The Hartree–Fock weight in BeH₃⁻, from energy moments

BeH₃⁻ is trigonal planar, in the yz plane with one bond along z. It has Be–H = 1.42 Å. Ĥ is the Coulomb Hamiltonian of 6 electrons (2 more are frozen) in 7 orbitals: 2a₁′² 1e′⁴ of Hartree–Fock (RHF) in aug-cc-pVDZ, and the 4 virtual combinations closest to the ANO-RCC-MB space. Its rounded integrals define a finite-basis problem, not the continuum one. Energies are in mEh, with totals counted from E(RHF) = −16.343 Eh. The Fock levels are 2a₁′ −270 (59% on H), 1e′ −162 (59% on H), 1a₂″ 357 (100% on Be), 3a₁′ 725 (59% on Be) and 2e′ 760 (59% on Be). Percentages are uncertified weights of orbitals on sets of like atoms and, below, of vectors in excitations i → a of the RHF determinant (only the largest are listed).

ψ is the lowest of 152 ¹A₁ states (in C₂v), with energy E₀. Bound w = |⟨Φ|ψ⟩|², for the RHF determinant Φ, from its Lanczos coefficients a_k (diagonal) and b_k, which encode its energy moments, and a sharp floor under the second level. Bounds are rounded outwards. Widths are taken from the printed bounds; other table entries, intermediate steps and diagnostics use unrounded values.

As exceptions, (V/D)², the share of the variance and the share of the slack come from the printed numbers.

The second ¹A₁ level (65% 1e′² → 1a₂″²), rounded down, is β = 434. A verified Cholesky factorization of Ĥ − β plus a rank-one term proves that only ψ lies below it (this step needs the whole matrix, and is not timed below). So w is Φ's whole weight below 434. These are the heaviest excitations in ψ, each with the norm V and mean energy D of its part of ĤΦ, and the first-order weight (V/D)² (all uncertified):
excitation | coupling V | energy D | (V/D)² | weight in ψ
2a₁′ 1e′ → 3a₁′ 2e′ | 108 | 1494 | 0.0052 | 0.0080
1e′² → 2e′² | 107 | 1320 | 0.0066 | 0.0075
1e′² → 3a₁′ 2e′ | 79 | 1329 | 0.0035 | 0.0043
1e′² → 3a₁′² | 69 | 1309 | 0.0028 | 0.0037
2a₁′² → 1a₂″² | 39 | 777 | 0.0025 | 0.0022

Their V² make up 85% of the variance, b₁² = 204.16². With a₁ = 0, Cantelli's inequality gives w ≥ 434²/(434² + 204.16²) ≈ 0.818. Next, a₂ = 1220.73, so the Ritz values are 610.365 ∓ √(610.365² + 204.16²) = −33.24 and 1253.97. As E₀ is below the first, averaging (Ĥ − 1253.97)² in Φ gives w ≤ (204.16² + 1253.97²)/1287.21² ≈ 0.975 (Gauss). For the other side, the pivots of the Lanczos matrix minus β start from d₁ = −434, with d₂ = 1220.73 − 434 + 204.16²/434 = 882.8. Closing the chain with a* = β + b₂²/d₂ = 434 + 306.20²/882.8 = 540.2 makes β an eigenvalue, with the levels −38, 434 and 1364.9 (Gauss–Radau) and the lowest eigenvector (1, −0.1862, 0.0986). No spectrum with these moments has less weight below β (Chebyshev–Markov–Stieltjes), so w ≥ 1/(1 + 0.1862² + 0.0986²) ≈ 0.957.

Repeating this for 6 steps (0.2 ms to find a_k and b_k), the lowest levels also enclose E₀ (Lehmann, Ritz). The last column uses the uncertified w = 0.97070:
k | a_k | b_k | d_k | a* | E₀ ≥ | E₀ ≤ | w ≥ | w ≤ | width/(1 − w)
1 | 0 | 204 | −434 | 338 | −96.1 | 0 | 0.818 | 1 | 6.2
2 | 1221 | 306 | 883 | 540 | −38.1 | −33.2 | 0.957 | 0.975 | 0.61
3 | 1996 | 651 | 1456 | 725 | −34.97 | −34.47 | 0.9694 | 0.9717 | 0.078
4 | 1748 | 950 | 1023 | 1316 | −34.78 | −34.64 | 0.97039 | 0.97112 | 0.025
5 | 2204 | 850 | 888 | 1249 | −34.734 | −34.703 | 0.97061 | 0.97084 | 0.0078
6 | 2026 | 685 | 778 | 1038 | −34.7252 | −34.7193 | 0.970678 | 0.970730 | 0.0018

At k = 3, 57% of the slack is in the lower bound, whose spectrum puts 0.0043 at 434. The true second level has no weight, and the heaviest excited levels have 0.0029 at 1108 (29% 2a₁′ 1e′² → 1a₂″² 2e′), 0.013 at 1147 (19% 1e′² → 3a₁′ 2e′) and 0.0041 at 1278 (31% 2a₁′ 1e′ → 3a₁′ 2e′), uncertified. Lowering β to 200 or 59 would leave w ≥ 0.9650 or 0.939. Knowing E₀ = −34.72 would give Eckart's w ≥ 434/468.72 ≈ 0.925, and Gordon's w ≤ 1/(1 + (34.72/204.16)²) ≈ 0.972, and then [0.9688, 0.9711] at k = 2, [0.97052, 0.97079] at k = 3 and [0.970658, 0.970721] at k = 4.

Varying Be–H, with new orbitals each time:
Be–H | b₁ | a₂ | b₂ | β | w ≥ (Cantelli) | w at k = 2 | w later | heaviest excitation
1.20 Å | 212 | 1473 | 336 | 449 | 0.817 | [0.966, 0.981] | [0.9764, 0.9788] at k = 3 | 0.66% 1e′² → 2e′²
1.42 Å | 204 | 1221 | 306 | 434 | 0.818 | [0.957, 0.975] | [0.9694, 0.9717] at k = 3 | 0.80% 2a₁′ 1e′ → 3a₁′ 2e′
1.70 Å | 200 | 952 | 292 | 376 | 0.779 | [0.932, 0.961] | [0.9518, 0.9558] at k = 3 | 1.4% 2a₁′ 1e′ → 3a₁′ 2e′
1.90 Å | 199 | 804 | 293 | 299 | 0.693 | [0.898, 0.949] | [0.9346, 0.9373] at k = 4 | 1.9% 2a₁′ 1e′ → 3a₁′ 2e′
2.30 Å | 197 | 591 | 303 | 152 | 0.372 | [0.745, 0.917] | [0.8775, 0.8822] at k = 5 | 3.4% 2a₁′ 1e′ → 3a₁′ 2e′

So w falls at each step from 1.20 Å to 2.30 Å.